A massless particle in the Pöschl–Teller well in one dimension: local-energy bounds for a nonlocal operator

In the continuum in one dimension (ħ = c = 1), H = |p| + V(r), where |p| = √(−∇²), r = |x| and V = −20 sech²(r). Bound the lowest level E for even parity and odd parity. Gaps are relative to the binding energy.

Bounds are rounded outwards (lower ones down, upper ones up). Gaps come from the printed numbers.

Dividing out x turns the odd sector into the radial problem in D = 3 dimensions, and the even one has D = 1. The kernel of |p| is negative off the diagonal, so Barta's inequality survives: E ≥ inf L, with L = V + (|p|ψ)/ψ, for any positive ψ. Take ψ = z^h Q(z), with z = a²/(a² + r²), h = (D + 1)/2 and a polynomial Q. Since z^h is the Poisson kernel, |p| acts on it by a derivative in a, and further derivatives give |p|z^(h+j) = z^h Tⱼ(z)/a, with T₀ = 2hz − 1 and Tⱼ₊₁ = Tⱼ + [Tⱼ/2 − (1 − z)(hTⱼ + zTⱼ′)]/(h + j). For each number of terms, a is chosen anew and linear programs choose Q, which is rounded to integers, and interval arithmetic proves each infimum. The tables show L at a few radii, the Ritz upper bound from the same functions, and the gap between the two bounds.

For even parity, D = 1, and the recursion starts with T₀ = −1 + 2z, T₁ = −1/2 − 2z + 4z², T₂ = −3/8 − 3z/4 − 3z² + 6z³ and T₃ = −5/16 − z/2 − z² − 4z³ + 8z⁴.
- a = 0.4 and Q = 1 give L = V + (−5 + 10z)/2 ≥ −17.73, tightest at r ≈ 0.21. This ψ has ⟨|p|⟩ = 5/4 and ⟨V⟩ ≈ −18.2297.
- a = 0.6 and Q = 1 + 14z give L = V + (−40 − 130z + 280z²)/(3Q) ≥ −17.56, tightest at r = 0.
- a = 0.8 and Q = 5 − 18z + 24z² give L = V + (−25 + 140z − 720z² + 720z³)/(4Q) ≥ −17.387, tightest at r = 0.
- a = 0.8 and Q = 12 − 35z + 51z² + 75z³ give L = V + (−2965 + 1460z − 29440z² + 480z³ + 48000z⁴)/(64Q) ≥ −17.349, tightest at r ≈ 0.21.
- a = 0.8 and Q = 42 + 105z + 199z² + 236z³ + 2062z⁴ − 918z⁵ give L ≥ −17.3362, tightest at r ≈ 0 and 0.32.
terms | L(0.03) | L(0.08) | L(0.2) | L(0.4) | L(0.8) | lower | upper | gap | lower bound's time
1 | −17.51 | −17.56 | −17.72 | −17.11 | −12.68 | −17.73 | −16.979 | 4.3% | 10 ms
2 | −17.56 | −17.56 | −17.51 | −16.98 | −13.97 | −17.56 | −17.319 | 1.4% | 0.3 s
3 | −17.386 | −17.383 | −17.363 | −17.329 | −16.806 | −17.387 | −17.3293 | 0.33% | 0.3 s
4 | −17.340 | −17.343 | −17.349 | −17.321 | −17.323 | −17.349 | −17.3353 | 0.079% | 0.3 s
6 | −17.33609 | −17.33586 | −17.33563 | −17.33536 | −17.33310 | −17.3362 | −17.335344 | 0.0049% | 0.3 s
With up to eight terms Ritz reaches −17.335344, which leaves a gap of 0.0049% of the binding energy, itself about 17.3.

For odd parity, D = 3, and the recursion starts with T₀ = −1 + 4z, T₁ = −1/4 − 2z + 6z², T₂ = −1/8 − z/2 − 3z² + 8z³ and T₃ = −5/64 − z/4 − 3z²/4 − 4z³ + 10z⁴.
- a = 0.5 and Q = 1 give L = V + (−2 + 8z) ≥ −14.43, tightest at r ≈ 0.29. This ψ has ⟨|p|⟩ = 3 and ⟨V⟩ ≈ −16.502.
- a = 0.6 and Q = 1 + 16z give L = V + (−25 − 140z + 480z²)/(3Q) ≥ −14.2, tightest at r ≈ 0.32.
- a = 0.8 and Q = 10 − 42z + 59z² give L = V + (−275 + 3780z − 17160z² + 18880z³)/(32Q) ≥ −13.968, tightest at r ≈ 0.24 and 0.67.
- a = 0.8 and Q = 5 − 22z + 32z² + 9z³ give L = V + (−1345 + 14640z − 75120z² + 70400z³ + 28800z⁴)/(256Q) ≥ −13.96, tightest at r ≈ 0.29.
- a = 1 and Q = 12 + 327z − 2510z² + 9048z³ − 13895z⁴ + 10686z⁵ give L ≥ −13.93251, tightest at r ≈ 0.27 and 0.59.
terms | L(0.06) | L(0.2) | L(0.4) | L(0.8) | L(2) | lower | upper | gap | lower bound's time
1 | −14.04 | −14.32 | −14.23 | −10.93 | −2.94 | −14.43 | −13.502 | 6.7% | 10 ms
2 | −13.85 | −14.07 | −14.13 | −11.83 | −6.19 | −14.2 | −13.922 | 2.0% | 0.2 s
3 | −13.955 | −13.966 | −13.950 | −13.806 | −1.59 | −13.968 | −13.9242 | 0.32% | 0.2 s
4 | −13.921 | −13.950 | −13.944 | −13.937 | −2.25 | −13.96 | −13.9315 | 0.21% | 0.2 s
6 | −13.93106 | −13.93227 | −13.93202 | −13.92435 | −10.65 | −13.93251 | −13.931843 | 0.0048% | 0.4 s
With up to eight terms Ritz reaches −13.931845, which leaves a gap of 0.0048% of the binding energy, itself about 13.9.

The step from even parity to odd parity is between 3.4028 and 3.4044.